The 4dδ level of ClLi¹⁹⁺ at R = 0.4 bohr

An electron in ℝ³ has H = −½Δ − 17/r_A − 3/r_B in atomic units, with A and B fixed 0.4 apart. In ξ = (r_A+r_B)/0.4 and η = (r_B−r_A)/0.4, 4dδ has axial angular momentum m = 2, one node in ξ and no node in η. We enclose the 4dδ eigenvalue E.

Bounds are rounded outwards (lower ones down, upper ones up). Gaps and percentages come from the printed numbers, unless stated otherwise.

At R = 0 the level is the 4d state of charge 20, at −25/2. At large R, 4dδ becomes A's n = 4 parabolic state with n₁ = 1, n₂ = 0, at −289/32.

With E = −(25/2)p², 2r_Ar_B(H−E) splits into
X = −∂(ξ²−1)∂ + 4/(ξ²−1) + p²(ξ²−1) − 8ξ on ξ > 1 and Y = −∂(1−η²)∂ + 4/(1−η²) + p²(1−η²) − 5.6η on |η| < 1.
Let α be X's second eigenvalue, and β Y's lowest. Both grow with p, and they cancel at the p of 4dδ. So any p and λ with α ≥ λ ≥ −β prove E ≥ −(25/2)p², and the reverse inequalities prove the reverse.

For a lower bound take p = 0.98 and λ = −6, and put ν = 8/2p = 200/49 and x = 1.96(ξ−1). Expand in Laguerre functions, f = x e^(−x/2) Σ cₖLₖ⁽²⁾(x), whose squared norms go as the binomials C(k+2,2). X is the diagonal 3.92(k+3/2) − ν(ν−1) − 8, plus D†D with D = x d/dx + x/2 − 151/49, minus 3.92/(x+3.92). D†D is a sum of squares that link neighbouring k. The last term is −1 plus more squares, since f²x/(x+3.92) is the minimum of (f−d)² + xd²/3.92 over a second series d with coefficients dₖ. Dropping the squares that reach k ≥ 3 can only lower X + 6. It leaves a diagonal tail ≥ 2.06 and this form, exact in the proof and rounded here:
−9.698c₀² − 17.33c₁² − 11.15c₂² + (2.082c₀ + 3c₁)² + 3(1.082c₁ + 4c₂)² + (c₀ − d₀)² + 3(c₁ − d₁)² + 6(c₂ − d₂)² + 0.7653(d₀ − d₁)² + 3.061(d₁ − d₂)².
Gaussian elimination, here and below on the exact form, gives the pivots 1.77 (d₀), −4.93 (c₀), 6.53 (d₁), 4.16 (c₁), 6.96 (d₂), 2.22 (c₂). Each negative one counts an eigenvalue under λ, and with one negative pivot, α ≥ −6.

On series Σ (2l+1)uₗPₗ⁽²⁾(η) of associated Legendre functions, Y − 6 has the form Σ C(l+2,4)[(2l+1)(l²+l−11.6)uₗ² + 5.6(l+3)(uₗ−uₗ₊₁)² + 0.9604(l+3)(l+4)(uₗ−uₗ₊₂)²/(2l+3)]. Dropping the squares that reach l ≥ 6 leaves a tail ≥ 30.4 and this symmetric 4×4 band matrix:
l | diagonal | to l+1 | to l+2 | pivot
2 | 4.116 | −28 | −4.116 | 4.12
3 | 232.4 | −168 | −22.41 | 41.9
4 | 1894 | −588 | – | 974
5 | 7694 | – | – | 7190
With no negative pivot, β ≥ 6 and E ≥ −(25/2)(0.98)² ≥ −12.01.

For an upper bound keep every square, but set the coefficients with k ≥ 3 or l ≥ 6 to zero, which can only raise α and β. At p = 0.975, λ = −6.08 and ν = 160/39, X + 6.08 gives
−9.798c₀² − 17.70c₁² − 11.99c₂² + (2.103c₀ + 3c₁)² + 3(1.103c₁ + 4c₂)² + 6(0.1026c₂)² + (c₀ − d₀)² + 3(c₁ − d₁)² + 6(c₂ − d₂)² + 0.7692(d₀ − d₁)² + 3.077(d₁ − d₂)² + 7.692d₂²,
with pivots 1.77 (d₀), −4.94 (c₀), 6.55 (d₁), 4.07 (c₁), 14.6 (d₂), −0.944 (c₂), so α < −6.08. Y − 6.08 gives Σ C(l+2,4)[(2l+1)(l²+l−11.68)uₗ² + 5.6(l+3)(uₗ−uₗ₊₁)² + 0.950625(l+3)(l+4)(uₗ−uₗ₊₂)²/(2l+3)], which is about −520 at (u₂, u₃, u₄, u₅) = (100, 13, 1, 0). So β < 6.08 and E < −11.88.

Keeping N Laguerre and L Legendre terms, and tuning p, gives these bounds on E. The spreads are the distances between the two bounds on α, and on β, at the true p.
N | L | α spread | β spread | lower | upper | gap/(−E) | time
0 | 0 | – | – | −24.4 | none | – | 6 ms
3 | 2 | 0.002 | 2 | −13.5 | −11.8 | 14% | 10 ms
3 | 4 | 0.002 | 0.003 | −11.9136 | −11.9096 | 0.034% | 10 ms
4 | 6 | 6×10⁻⁵ | 6×10⁻⁷ | −11.910492 | −11.910439 | 0.00044% | 10 ms
5 | 6 | 5×10⁻⁶ | 6×10⁻⁷ | −11.9104670 | −11.9104620 | 4.2×10⁻⁵% | 8 ms
6 | 6 | 7×10⁻⁷ | 6×10⁻⁷ | −11.9104648 | −11.9104637 | 9.2×10⁻⁶% | 9 ms
The first row, with no squares, solves 10p + 4/p − 16/p² = 8.6. With long cuts but one whole group of squares omitted, the bound is −16.8 without 5.6(1−η) (41% too low), −15.9 without D†D (33% too low), −12.60 without p²(1−η²) (5.8% too low) and −12.29 without the differences of the dₖ (3.2% too low).

Uncertified, the eigenfunctions of X and Y for 4dδ have ⟨ξ⟩ = 3.404, ⟨ξ²⟩ = 15.74, ⟨η⟩ = 0.254 and ⟨η²⟩ = 0.187. So ⟨1/r_A⟩ = 5(3.404 + 0.254)/(15.74 − 0.187) = 1.18, ⟨1/r_B⟩ = 5(3.404 − 0.254)/(15.74 − 0.187) = 1.01. Their unrounded values give ⟨−½Δ⟩ = 11.1 and, by the virial theorem, dE/dR = 2.0.

Stretching ClLi¹⁹⁺ in 4dδ, cuts that reach a gap of 0.01% before rounding give:
R | p | N | L | E
0.2 | 0.50 | 5 | 4 | [−12.297, −12.296]
0.4 | 0.98 | 4 | 5 | [−11.911, −11.910]
0.6 | 1.4 | 4 | 5 | [−11.541, −11.539]
1 | 2.3 | 4 | 7 | [−10.977, −10.976]
1.5 | 3.4 | 4 | 8 | [−10.529, −10.528]
3 | 6.7 | 4 | 10 | [−9.9022, −9.9013]